A donor in a prolate valley

The masses along x, y and z are 1, 1 and 2. In effective atomic units H = ½p_x² + ½p_y² + 0.25p_z² − 1/r. Enclose E, the second level with L_z = m = 0 and even parity under z → −z, in the 3D continuum.

Bounds are rounded outwards (lower ones down, upper ones up). Gaps and percentages come from the printed numbers.

Lowering every inverse mass to 0.5 leaves a Coulomb level with n = 2, so E ≥ −1/(2·0.5·2²) ≥ −0.2500.

To prove E ≥ ε, show that H − ε has at most one negative eigenvalue. For a share t of the kinetic energy, write H − ε = [t(p² + λ²)/2 − 1/r] + W. The bracket is diagonal in the Sturmians, which are Coulomb functions with the common exponent λ and ⟨1/r⟩ = 1. Its entries are tλn − 1, with n = radial nodes + ℓ + 1, so only the first few are negative. W is a sum of squares ‖Xψ‖². Projecting each Xψ on a few Sturmians can only lower it, and leaves a finite matrix (Bazley–Fox).

Take t = 0.5, λ = 0.82 and ε = −0.1682, so that W = 0.25(p_x² + p_y²) + 0.0001. Drop the last term, which is positive. Let c₁ to c₁₂ be ψ's coefficients on (nℓ) = 1s, 2s, 3s, 3d, 4s, 4d, 5s, 5d, 5g, 6s, 6d, 6g. The bracket is nonnegative on all others, and on these it gives
  −0.59c₁² − 0.18c₂² + 0.23c₃² + 0.23c₄² + 0.64c₅² + 0.64c₆² + 1.05c₇² + 1.05c₈² + 1.05c₉² + 1.46c₁₀² + 1.46c₁₁² + 1.46c₁₂².
Projected on n ≤ 5, the term in p_x² + p_y² adds
  0.1328(c₁ + (31√2/68)c₂ − (3√3/34)c₃ + (21√6/68)c₄ − (4/17)c₅ + (7/17)c₆ − (5√5/34)c₇ + (5√14/68)c₈ − (5√6/68)c₁₀ + (√21/34)c₁₁)²
  + 0.1869(c₂ + (25√6/93)c₃ − (5√3/93)c₄ − (8√2/31)c₅ + (14√2/31)c₆ − (5√10/31)c₇ + (5√7/31)c₈ − (5√3/31)c₁₀ + (√42/31)c₁₁)²
  + 0.2204(c₃ − (√2/10)c₄ + (3√3/10)c₅ − (3√3/50)c₆ − (√15/5)c₇ + (√42/10)c₈ − (3√2/10)c₁₀ + (3√7/25)c₁₁)²
  + 0.2050(c₄ + (2√6/15)c₆ − (√21/21)c₈ + (2√105/21)c₉ − (√14/35)c₁₁ + (√42/21)c₁₂)²
  + 0.2050(c₅ − (1/5)c₆ − (√6/3)c₁₀ + (2√21/15)c₁₁)²
  + 0.1968(c₆ − (√21/14)c₁₁ + (5√7/14)c₁₂)².
The sum has the diagonal −0.457, 0.0621, 0.535, 0.517, 0.937, 0.968, 1.25, 1.20, 1.25, 1.66, 1.59, 1.66. Eliminating c₁₂ down to c₁ gives the pivots 1.66, 1.59, 1.64, 1.24, 1.19, 1.21, 0.933, 0.892, 0.474, 0.453, −0.0057, 0.226. With only one negative pivot, E ≥ −0.1682.

Now every square is projected on n ≤ N + 1 and ℓ ≤ max ℓ + 1. The upper bound is Rayleigh–Ritz's on n ≤ N, with its own λ, and both are checked in interval arithmetic.
N | max ℓ | functions | λ | t | lower | upper | gap/binding | seconds, given λ
2 | 1 | 2 | 0.85 | 0.5 | −0.190 | −0.1500 | 0.25 | 0.02
3 | 2 | 4 | 0.85 | 0.48 | −0.179 | −0.1524 | 0.17 | 0.03
5 | 4 | 9 | 0.85 | 0.45 | −0.1652 | −0.15812 | 0.045 | 0.03
7 | 6 | 16 | 0.85 | 0.44 | −0.1616 | −0.15876 | 0.018 | 0.03
10 | 9 | 30 | 0.85 | 0.44 | −0.15990 | −0.158897 | 0.0063 | 0.03
14 | 10 | 54 | 0.85 | 0.44 | −0.15930 | −0.158915 | 0.0024 | 0.03
20 | 12 | 98 | 0.85 | 0.44 | −0.15906 | −0.158918 | 8.9e-4 | 0.05
28 | 15 | 168 | 0.85 | 0.44 | −0.158972 | −0.1589191 | 3.3e-4 | 0.07
40 | 19 | 310 | 0.85 | 0.43 | −0.158939 | −0.1589192 | 1.2e-4 | 0.2
56 | 24 | 572 | 0.85 | 0.43 | −0.1589266 | −0.1589192 | 4.7e-5 | 0.6
The binding energy obeys 0.1589192 ≤ −E ≤ 0.1589266, and relative gaps use its lower end. The earlier lower bounds fall short of the best upper one by 57% (heaviest mass) and 5.8% (the worked projection).

At N = 40 and ε = −0.158939, W = 0.285(p_x² + p_y²) + 0.035p_z² + 0.0036015. Without the term in p_x² + p_y², the bound is −0.28; without p_z², the bound is −0.1680.

Keeping only the lowest angular momenta, at N = 40 and the same λ, with t searched afresh:
max ℓ | its weight in ψ at N = 56 (uncertified) | lower | upper
0 | 0.9738 | −0.1658 | −0.1499
2 | 0.0251 | −0.15916 | −0.15837
4 | 9.9e-4 | −0.158947 | −0.158897
6 | 3.1e-5 | −0.158940 | −0.1589185
8 | 8.4e-7 | −0.158939 | −0.1589191

The best Ritz function's moments (uncertified) are ⟨1/r⟩ ≈ 0.318, ⟨x² + y²⟩ ≈ 17.6, ⟨z²⟩ ≈ 8.19, ⟨p_x² + p_y²⟩ ≈ 0.203 and ⟨p_z²⟩ ≈ 0.230.

Other levels, bounded the same way:
sector | level | lower | upper | level − E ≥ | ≤
m = 0, odd in z | 1 | −0.18556 | −0.18555 | −0.02665 | −0.02662
m = 1, even in z | 1 | −0.14172 | −0.14170 | 0.01719 | 0.01723
m = 1, odd in z | 1 | −0.07309 | −0.07307 | 0.08582 | 0.08586
m = 0, even in z | 1 | −0.62077 | −0.62071 | −0.46186 | −0.46178

Varying the mass along z:
mass along z | binding at least | at most
0.6 | 0.10569 | 0.10570
1.4 | 0.14009 | 0.14011
2 | 0.15891 | 0.15893
2.8 | 0.18000 | 0.18001